Weighted cluster bounds for the Hubbard model on a chain with triangles, four-rings and four sites per cell at n = 1/2

Spin-½ electrons move on an infinite one-dimensional lattice with sites A, B, C and D in each cell. Each cell's bonds, with the far end's cell offset in brackets, are of five types:
  α: A–C, C–A(1)
  β: A–D
  γ: B–D
  δ: A–A(1)
  ζ: D–D(1)
Coordination numbers are 5 for A, 1 for B, 2 for C, and 4 for D.

  H = −Σ_bonds t T_ij + Σ_sites U d_i,

with T_ij = Σ_σ (c†_iσ c_jσ + h.c.), n_i = n_i↑ + n_i↓ and d_i = n_i↑ n_i↓. Here t = 1 and U = 8. There are n = 1/2 electrons per site, or 2 per cell, and e is the ground-state energy per site. How well do clusters of 2 to 7 sites, and stars, bound e from below?

Bounds are rounded outwards (lower ones down, upper ones up), and levels are rounded down unless marked “about”. Unless stated otherwise, gaps and percentages come from the printed numbers.

Single bonds. Sharing each site's terms equally among its bonds writes H − μ Σ n_i, with μ = −1.5, as a sum of two-site operators h.
  α, 2 per cell (1 = A, 2 = C): h = −T_12 + 1.6 d_1 + 4 d_2 + 0.3 n_1 + 0.75 n_2. With N = 0 to 4 electrons the lowest levels are 0, −0.5, −0.1536, 2.6341 and 7.7.
  β, 1 per cell (1 = A, 2 = D): h = −T_12 + 1.6 d_1 + 2 d_2 + 0.3 n_1 + 0.375 n_2. The levels are 0, −0.6633, −0.6254, 1.7846 and 4.95.
  γ, 1 per cell (1 = B, 2 = D): h = −T_12 + 8 d_1 + 2 d_2 + 1.5 n_1 + 0.375 n_2. The levels are 0, 0.9375 − 0.0625√337 ≥ −0.2099, 0.7034, 4.1123 and 13.75.
  δ, 1 per cell (1 = A, 2 = A): h = −T_12 + 1.6(d_1 + d_2) + 0.3(n_1 + n_2). The levels are 0, −0.7, 1.4 − 0.4√29 ≥ −0.7541, 1.5 and 4.4.
  ζ, 1 per cell (1 = D, 2 = D): h = −T_12 + 2(d_1 + d_2) + 0.375(n_1 + n_2). The levels are 0, −0.625, 1.75 − √5 ≥ −0.4861, 2.125 and 5.5.
A cell has ⟨Σ n_i⟩ = 2, so e ≥ [2 × (−0.5) − 0.6633 − 0.2099 − 0.7541 − 0.625 − 1.5 × 2]/4 ≥ −1.5631.

Stars. Give each site its own terms and half of each of its bonds. Its neighbours then enter through a single orbital 2, with hopping ½√(Σt²).
  A: Σt² = 5 × 1², so h = −√1.25 T_12 + 8 d_1, with lowest level −1.7151 at N = 2.
  B: Σt² = 1², so h = −0.5 T_12 + 8 d_1, with lowest level −0.7364 at N = 2.
  C: Σt² = 2 × 1², so h = −√0.5 T_12 + 8 d_1, with lowest level −1.0568 at N = 2.
  D: Σt² = 4 × 1², so h = −T_12 + 8 d_1, with lowest level −1.5232 at N = 2.
So e ≥ [−1.7151 − 0.7364 − 1.0568 − 1.5232]/4 ≥ −1.2579.

Upper bounds come from trial states. Uncorrelated sites, filled at random so as to minimize just the on-site terms, have energy 0. A Hartree–Fock state in a doubled cell (local spins up to 0.24, hardly any net spin) gives e ≤ −0.7736. Matrix-product states of bond dimension 16, 40 and 100 give e ≤ −0.8585, −0.8825 and −0.8929. A gap is the distance from a lower bound to −0.8929, relative to the energy 0.8929 gained over the uncorrelated sites.

Anderson's clusters. Averaging a ground state over the lattice's symmetries keeps its energy and gives equivalent terms equal means. So if a cluster operator h has the same total coefficient, for each type of term, as one cell of H − μ Σ n_i, then 4e − 2μ = ⟨h⟩, which is at least the lowest level λ of h over all sectors of particle number and Sᶻ. Each bound has its own best μ, and a cluster's means refer to a mixture of the lowest states of h with the right density. Several clusters (I, II, …) may share h, and then their λ add. In equal sharing, each of them counts once for every symmetric copy that it has per cell. The table gives the lower bound on e when each total is shared equally, and when the shares are optimized. Sites are named by position, so B1 is site B of cell 1.
row | sites | shape | bonds | largest sector | equal weights | optimized | gap | seconds
(a) | A0 C0 A1; A0 B0 D0; A0 D0 D1 | triangle; path; path | 2α 1δ; 1β 1γ; 1β 1ζ | 9 | −1.5057 | −1.4093 | 58% | 0.1
(b) | A0 C0 A1; B0 D0 D1; A0 B0 D0 | triangle; path; path | 2α 1δ; 1γ 1ζ; 1β 1γ | 9 | −1.4637 | −1.4128 | 58% | 0.2
(c) | A0 C0 D0 A1; A0 B0 D0 D1 | triangle, one dangling site; star | 2α 1β 1δ; 1β 1γ 1ζ | 36 | −1.4091 | −1.2839 | 44% | 0.2
(d) | A0 C0 D0 A1; B0 D0 B1 D1 | triangle, one dangling site; path | 2α 1β 1δ; 2γ 1ζ | 36 | −1.3553 | −1.2919 | 45% | 0.2
(e) | A0 C0 D0 A1 D1; A0 B0 C0 D0 A1 | triangle, 4-ring; triangle, two dangling sites | 2α 2β 1δ 1ζ; 2α 1β 1γ 1δ | 100 | −1.2577 | −1.2268 | 37% | 0.4
(f) | A0 B0 C0 D0 A1; D0 A1 B1 D1 D2 | triangle, two dangling sites; star | 2α 1β 1γ 1δ; 1β 1γ 2ζ | 100 | −1.3101 | −1.2239 | 37% | 0.4
(g) | A0 B0 C0 D0 A1 D1 | triangle, 4-ring, one dangling site | 2α 2β 1γ 1δ 1ζ | 400 | −1.1814 | −1.1723 | 31% | 0.4
(h) | A0 B0 C0 D0 A1 B1 D1 | triangle, 4-ring, two dangling sites | 2α 2β 2γ 1δ 1ζ | 1225 | −1.1549 | −1.1549 | 29% | 0.4
(i) | A0 C0 D0 A1 B1 D1 D2 | triangle, 4-ring, two dangling sites | 2α 2β 1γ 1δ 2ζ | 1225 | −1.1816 | −1.1456 | 28% | 2

Number the sites as listed, from 1. Row (a) has bonds α 12 23, δ 13 in I, β 13, γ 23 in II and β 12, ζ 23 in III. Its optimized weights, at μ = −1.56, round to
  h on I = −2(T_12 + T_23)/2 − T_13 + 6.81(d_1 + d_3)/2 + 8 d_2 + 1.23(n_1 + n_3)/2 + 1.56 n_2.
  h on II = −0.72 T_13 − T_23 + 1.4 d_1 + 8 d_2 + 2.6 d_3 + 0.1 n_1 + 1.56 n_2 + 0.7 n_3.
  h on III = −0.28 T_12 − T_23 − 0.21 d_1 + 3.24 d_2 + 2.16 d_3 + 0.23 n_1 + 0.47 n_2 + 0.39 n_3.
With 0, 1, 2, … electrons the lowest levels are about 0.00, −1.13, −1.347, 1.36, 5.52, 10.54, 20.39 on I; 0.00, −0.559, −0.563, 0.81, 2.76, 7.00, 16.72 on II; 0.00, −0.616, −0.609, −0.44, −0.0008, 3.07, 7.37 on III. The proved minima give e ≥ [−1.3467 − 0.5630 − 0.6164 − 1.56 × 2]/4 ≥ −1.4116. A separate certificate, not shown, has less rounded coefficients, and its own minima over all particle numbers give −1.4093.

Row (f) has bonds α 13 35, β 14, γ 24, δ 15 in I and β 24, γ 34, ζ 14 45 in II. Its optimized weights, at μ = −0.54, round to
  h on I = −1.44 T_13 − 0.56 T_35 − 0.68 T_14 − 0.48 T_24 − T_15 + 5.52 d_1 + 2.34 d_5 + 1.82 d_2 + 8 d_3 + 1.32 d_4 + 0.35 n_1 + 0.22 n_5 + 0.47 n_2 + 0.54 n_3 + 0.26 n_4.
  h on II = −0.32 T_24 − 0.52 T_34 − (T_14 + T_45)/2 + 0.14 d_2 + 6.18 d_3 + 2.12(d_1 + d_5)/2 + 4.56 d_4 − 0.03 n_2 + 0.07 n_3 − 0.11(n_1 + n_5)/2 + 0.39 n_4.
The levels are about 0.00, −1.77, −2.619, −2.622, −2.22, −0.63, 1.37, 3.89, 6.98, 13.50, 22.68 on I; 0.00, −0.77, −1.192, −1.196, −1.11, −0.99, −0.51, 0.41, 2.10, 7.20, 13.64 on II. The proved minima give e ≥ [−2.6224 − 1.1958 − 0.54 × 2]/4 ≥ −1.2246. A separate certificate with less rounded coefficients gives −1.2239.

Row (g) has bonds α 13 35, β 14 56, γ 24, δ 15, ζ 46. Its optimized weights, at μ = −0.63, round to
  h = −1.11 T_13 − 0.89 T_35 − 0.59 T_14 − 0.41 T_56 − T_24 − T_15 − T_46 + 4.32 d_1 + 3.68 d_5 + 8 d_2 + 8 d_3 + 4.92 d_4 + 3.08 d_6 + 0.33 n_1 + 0.3 n_5 + 0.63 n_2 + 0.63 n_3 + 0.56 n_4 + 0.07 n_6.
The levels are about 0.00, −1.79, −3.07, −3.429, −3.431, −2.21, −0.11, 3.29, 7.48, 12.73, 19.09, 28.02, 37.04. The proved minimum gives e ≥ [−3.4307 − 0.63 × 2]/4 ≥ −1.1727. A separate certificate with less rounded coefficients gives −1.1723.

Row (i) has bonds α 12 24, β 13 46, γ 56, δ 14, ζ 36 67. In its certificate, at μ = −0.87, h is the sum over rows of the coefficient times the average of the operators.
operators | equal share | mean at equal shares (uncertified) | optimized coefficient, rounded
T_ij on α bonds, total −2:
  T_12 | 1/2 | 1.04 | −0.83
  T_24 | 1/2 | 1.01 | −1.17
T_ij on β bonds, total −1:
  T_13 | 1/2 | 0.47 | −0.36
  T_46 | 1/2 | 0.28 | −0.64
T_ij on ζ bonds, total −1:
  T_36 | 1/2 | 0.81 | −0.44
  T_67 | 1/2 | 0.94 | −0.56
d_i on A, total 8:
  d_1 | 1/2 | 0.05 | 3.46
  d_4 | 1/2 | 0.04 | 4.54
d_i on D, total 8:
  d_3 | 1/3 | 0.01 | 1.37
  d_6 | 1/3 | 0.07 | 5.25
  d_7 | 1/3 | 0.01 | 1.38
n_i on A, total 0.87:
  n_1 | 1/2 | 0.68 | 0.44
  n_4 | 1/2 | 0.66 | 0.43
n_i on D, total 0.87:
  n_3 | 1/3 | 0.33 | 0.03
  n_6 | 1/3 | 0.73 | 0.65
  n_7 | 1/3 | 0.45 | 0.19
The terms that leave no choice add −T_56 − T_14 + 8 d_5 + 8 d_2 + 0.87 n_5 + 0.87 n_2.
The levels are about 0.00, −1.61, −2.60, −2.843, −2.842, −2.55, −1.42, −0.08, 1.78, 4.32, 8.49, 13.94, 20.51, 29.68, 38.96. The proved minimum gives e ≥ [−2.8431 − 0.87 × 2]/4 ≥ −1.1458. A separate certificate with less rounded coefficients gives −1.1456. Equal weights let ⟨n_6⟩ exceed ⟨n_3⟩ by 0.40, and the optimum brings both to about 0.54.

Reweighting (i) gains 0.0360, or 12% of its gap at equal weights. By the unrounded bounds of separate runs, reweighting only n_i gives 67% of that gain, only d_i gives 58% and only T_ij gives 8%. Reweighting all but n_i gives 73%, all but d_i gives 77% and all but T_ij gives 87%.

The gap 0.2527 of (i) splits among the terms of H by the difference of their uncertified means:
term | coefficient per site | mean in the bound | in the best trial state | part of the gap
T_ij on α bonds | −0.5 | 1.049 | 0.757 | 0.146
T_ij on β bonds | −0.25 | 0.308 | 0.423 | −0.029
T_ij on γ bonds | −0.25 | 0.709 | 0.836 | −0.032
T_ij on δ bonds | −0.25 | 1.234 | 0.632 | 0.151
T_ij on ζ bonds | −0.25 | 0.873 | 0.571 | 0.076
d_i on A | 2 | 0.049 | 0.026 | −0.046
d_i on B | 2 | 0.0009 | 0.0013 | 0.001
d_i on C | 2 | 0.013 | 0.007 | −0.012
d_i on D | 2 | 0.017 | 0.016 | −0.002

Result: −1.1456 ≤ e ≤ −0.8929, a gap of 28%. The lower bound comes from the separate certificate for row (i). The best mean-field energy found, −0.7736, is too high by 0.1193 to 0.3720.